A strict-correlation bound on the ground state of five electrons hopping on 11 sites of a honeycomb lattice

A finite lattice model has five spin-polarized electrons, at most one per site. Along two unit vectors at 60°, the sites are A (4,0), B (2,1), C (3,1), D (0,2), E (1,2), F (3,2), G (1,3), H (2,3), J (4,3), K (2,4), L (3,4):

        A
     B C
  D E   F
     G H   J
        K L

The Coulomb pair energy 60/r is rounded to w = 60, 35, 30, 23, 20, 17, 17, 14, 13 at squared distances r² = 1, 3, 4, 7, 9, 12, 13, 19, 21. A trap 12r² around F gives the rounded site energies v = A 36, B 36, C 12, D 108, E 48, F 0, G 36, H 12, J 36, K 36, L 48. With n_i counting the particles on site i, the Hamiltonian is Ĥ = T + Σ v_i n_i + W, where W is the total repulsion and T hops with amplitude −t = −10 along the bonds AC, BC, BE, CF, DE, EG, FH, GH, HK, JL, KL. E₀ is its lowest eigenvalue.

Bounds are rounded outwards (lower ones down, upper ones up). Gaps come from the printed numbers.

The pair energies are
   B  C  D  E  F  G  H  J  K  L
A 35 60 17 23 35 20 23 20 17 17
B    60 35 60 35 35 30 17 20 17
C       23 35 60 30 35 23 23 20
D          60 20 35 23 13 17 14
E             30 60 35 17 23 17
F                35 60 35 35 30
G                   60 20 35 23
H                      30 60 35
J                         35 60
K                            60

Upper bounds. Without hopping, the best configuration (list of occupied sites) is AEFJK, with repulsion 23 + 35 + 20 + 17 + 30 + 17 + 23 + 35 + 35 + 35 = 270 and site energy 156, so E₀ ≤ 426. A trial vector from diagonalizing 462 states gives E₀ ≤ 390.00, with ⟨n⟩ = A 0.91, B 0.27, C 0.23, D 0.03, E 0.55, F 0.79, G 0.23, H 0.30, J 0.86, K 0.63, L 0.18 (rounding makes them total 4.98). Gaps are relative to the 36.00 that hopping gains.

Lower bounds. For any potential u, Ĥ = (T + Σ (v_i + u_i) n_i) + (W − Σ u_i n_i). The first part describes free fermions, and is at least the sum of its lowest filled levels, which are rounded down here. The second is classical, and is at least its minimum over the 462 configurations.
1. Take u = 0. The filled levels sum to −10.88 + 5.33 + 14.38 + 26.91 + 29.97 = 65.71. The classical minimum is 226, at ABDJK. So E₀ ≥ 291.71 (gap 273%).
2. Take u = −v, which leaves bare hopping. The filled levels sum to −22.62 − 16.58 − 14.15 − 10.68 + 0.00 = −64.03. The classical minimum is 270 + 156 = 426, at AEFJK. So E₀ ≥ 361.97 (gap 78%).
3. Take the mean field of the trial occupations, Σ_{j≠i} w_ij ⟨n_j⟩, rounded and shifted: u = (0, 48, 86, 11, 20, 49, 51, 81, 5, 27, 56). The filled levels sum to 34.14 + 39.33 + 44.82 + 57.96 + 59.04 = 235.29. The classical minimum is 292 − 282 = 10, at BCDHL. So E₀ ≥ 245.29 (gap 402%).
4. Maximize over u, which is Kohn–Sham theory with the strictly correlated functional, and round: u = (33, 48, 78, 0, 34, 80, 49, 81, 41, 48, 38). The filled levels sum to 61.38 + 66.26 + 68.06 + 72.48 + 77.45 = 345.63. The classical minimum is 282 − 248 = 34, at ABFGL (tied with ABFJK, ACDHJ, ACEHJ, ACGJK, AEFJK, BCGJK, CDHJK and CEHJK). So E₀ ≥ 379.63 (gap 29%).

Before u is rounded, mixtures of the free ground states and of the classical minima share one density, A 0.92, B 0.40, C 0.33, D 0.04, E 0.56, F 0.67, G 0.37, H 0.32, J 0.64, K 0.39, L 0.36 (uncertified). The determinant of the filled levels is itself a trial state, with energy at most 396.9. The gap of 10.37 has two sources: the trial vector lies 3.70 above step 4's sum of levels and 6.67 above its classical minimum. Eight of the vector's likeliest configurations are
configuration | repulsion W | Σu | W − Σu above its minimum | probability
AEFJK | 270 | 236 | 0 | 0.233
ABFJK | 284 | 250 | 0 | 0.096
AEFHJ | 308 | 269 | 5 | 0.071
AFGJK | 287 | 251 | 2 | 0.069
ABFHJ | 320 | 283 | 3 | 0.040
ACEJK | 276 | 234 | 8 | 0.039
CEFJK | 316 | 281 | 1 | 0.030
ACEHJ | 301 | 267 | 0 | 0.026

Changing the hopping, with u optimized anew and each gap relative to that hopping's gain:
t | E₀ ≥, with u = 0 | E₀ ≥, best u | E₀ ≤ | gap
1 | 321.5 | 424.765 | 425.121 | 41%
3 | 318.2 | 417.73 | 420.37 | 47%
10 | 291.7 | 379.63 | 390.00 | 29%
30 | 179.3 | 256.55 | 272.37 | 10%
100 | −259.4 | −188.35 | −170.23 | 3.0%